Effective mass along ∇x from the ground state's density, in a tetragonal lattice with space group P4₃2₁2

In the infinite continuum, H = −∇² + (∇²√ρ)/√ρ has ground state √ρ, where

ρ = 1 − 0.15 C₁ − 0.4 C₂
C₁ = sin x cos z − sin x sin z + sin y cos z + sin y sin z
C₂ = cos x cos 2z + cos y cos 2z

The coordinates are the phases of the reciprocal basis vectors, in which ∇² = ∂x² + ∂y² + 0.25∂z². For small k along ∇x the lowest band is φ|k|². Bound φ = m/m*, which is also a mean-field condensate's superfluid fraction at this density.

Bounds are rounded outwards (lower ones down, upper ones up). Percentages come from the printed numbers.

For periodic u, the state √ρ exp(iκ(x + u)) has energy κ²J, where J = ⟨ρ|∇(x + u)|²⟩ is a mean over the cell. The best u is exact to order κ², so φ = min J. Subdividing the cell proves 0.14 ≤ ρ ≤ 1.86, so φ ≥ 0.14. By Cauchy–Schwarz, any conserved current also gives a lower bound. A uniform one gives φ ≥ 1/⟨1/ρ⟩ ≥ 0.86, and straight streamlines (Leggett) the mean of each line's harmonic mean, φ ≥ 0.94. At fixed x, ρ averages to 1, so no u(x) improves on φ ≤ 1.

Any u has a residual r = ∇·ρ∇(x + u), and correcting it would lower J by exactly ⟨r (−∇·ρ∇)⁻¹ r⟩. Replacing ρ there by its extremes puts the minimum between J − R/0.14 and J − R/1.86, where R = ⟨r (−∇²)⁻¹ r⟩. These 16 waves are needed, with −∇²f = tf:

wave | t | mean square
f₁ = cos x cos z − cos x sin z | 1.25 | 1/2
f₂ = sin x cos 2z | 2 | 1/4
f₃ = cos z + sin z | 0.25 | 1
f₄ = sin x cos y | 2 | 1/4
f₅ = cos(x + y) cos z + cos(x − y) sin z | 2.25 | 1/2
f₆ = cos(x + y) sin z + cos(x − y) cos z | 2.25 | 1/2
f₇ = cos 3z − sin 3z | 2.25 | 1
f₈ = cos x sin y cos 2z | 3 | 1/8
f₉ = sin 2x | 4 | 1/2
f₁₀ = cos 2x cos z + cos 2x sin z | 4.25 | 1/2
f₁₁ = cos(x + y) cos 3z − cos(x − y) sin 3z | 4.25 | 1/2
f₁₂ = cos(x + y) sin 3z − cos(x − y) cos 3z | 4.25 | 1/2
f₁₃ = sin 2x sin 2z | 5 | 1/4
f₁₄ = sin x cos y cos 4z | 6 | 1/8
f₁₅ = cos 2x cos 3z − cos 2x sin 3z | 6.25 | 1/2
f₁₆ = sin 2x cos 4z | 8 | 1/4

∇x·∇C₁ = f₁ and ∇x·∇C₂ = −f₂. So u = 0 has r = −0.15 f₁ + 0.4 f₂ and R = 0.15²×(1/2)/1.25 + 0.4²×(1/4)/2 ≈ 0.02900, giving 0.792 ≤ φ ≤ 0.985, which gains nothing from below. Next vary u in f₁ and f₂.

−∇·(C₁∇f₁) = (3/2) f₈ + f₉ − (5/4) f₁₃
−∇·(C₂∇f₁) = −(1/16) f₃ + (3/16) f₅ + (3/16) f₆ + (3/16) f₇ + (7/16) f₁₀ + (7/16) f₁₁ − (7/16) f₁₂ + (11/16) f₁₅
−∇·(C₁∇f₂) = (1/8) f₃ − (3/8) f₅ + (3/8) f₆ + (3/8) f₇ − (5/8) f₁₀ − (5/8) f₁₁ − (5/8) f₁₂ − (7/8) f₁₅
−∇·(C₂∇f₂) = (1/2) f₄ + (1/2) f₉ + (3/2) f₁₄ + f₁₆

With coefficients c₁ and c₂, J = 1 + 0.15 c₁ − 0.2 c₂ + 0.625 c₁² + 0.5 c₂². Near its minimum, u = −0.12 f₁ + 0.2 f₂ has J ≈ 0.9710 and
r = 0.00675 f₃ + 0.04 f₄ − 0.02025 f₅ + 0.00225 f₆ + 0.00225 f₇ − 0.027 f₈ + 0.022 f₉ − 0.03975 f₁₀ − 0.03975 f₁₁ + 0.00225 f₁₂ + 0.0225 f₁₃ + 0.12 f₁₄ − 0.05925 f₁₅ + 0.08 f₁₆.
Then R ≈ 0.00175 (its largest parts being 17% from f₁₄, 16% from f₁₅ and 11% from f₁₆), so 0.958 ≤ φ ≤ 0.971. The best u has the symmetry of ∇x·∇ρ, and all such waves up to a cutoff give:

symmetrized waves in u | J ≤ | φ ≥ | φ ≤ | width/(1 − φ) | time
7 with t ≤ 2 | 0.9707 | 0.9605 | 0.9699 | 30% | 1 ms
19 with t ≤ 4.25 | 0.9701 | 0.9634 | 0.9696 | 20% | 4 ms
44 with t ≤ 7.25 | 0.9693 | 0.9669 | 0.9691 | 7.1% | 5 ms
99 with t ≤ 13 | 0.96890 | 0.96856 | 0.96888 | 1.0% | 5 ms
220 with t ≤ 22 | 0.968837 | 0.968788 | 0.968833 | 0.14% | 12 ms
480 with t ≤ 37.25 | 0.9688260 | 0.9688215 | 0.9688256 | 0.013% | 33 ms

So 1.0321775 ≤ m*/m ≤ 1.0321819. Second order in ρ − 1 gives 1 − 0.02900, which is provably too high, by about 7.0% of 1 − φ. Along ∇z, φ lies in [0.9513, 0.9514], so that direction is heavier.

Changing the modulation gives:

ρ | second order | certified φ
1 − 0.075 C₁ − 0.2 C₂ | 0.9928 | [0.9926, 0.9927]
1 − 0.4 C₂ | 0.9800 | [0.9789, 0.9790]
1 − 0.15 C₁ | 0.9910 | [0.9909, 0.9910]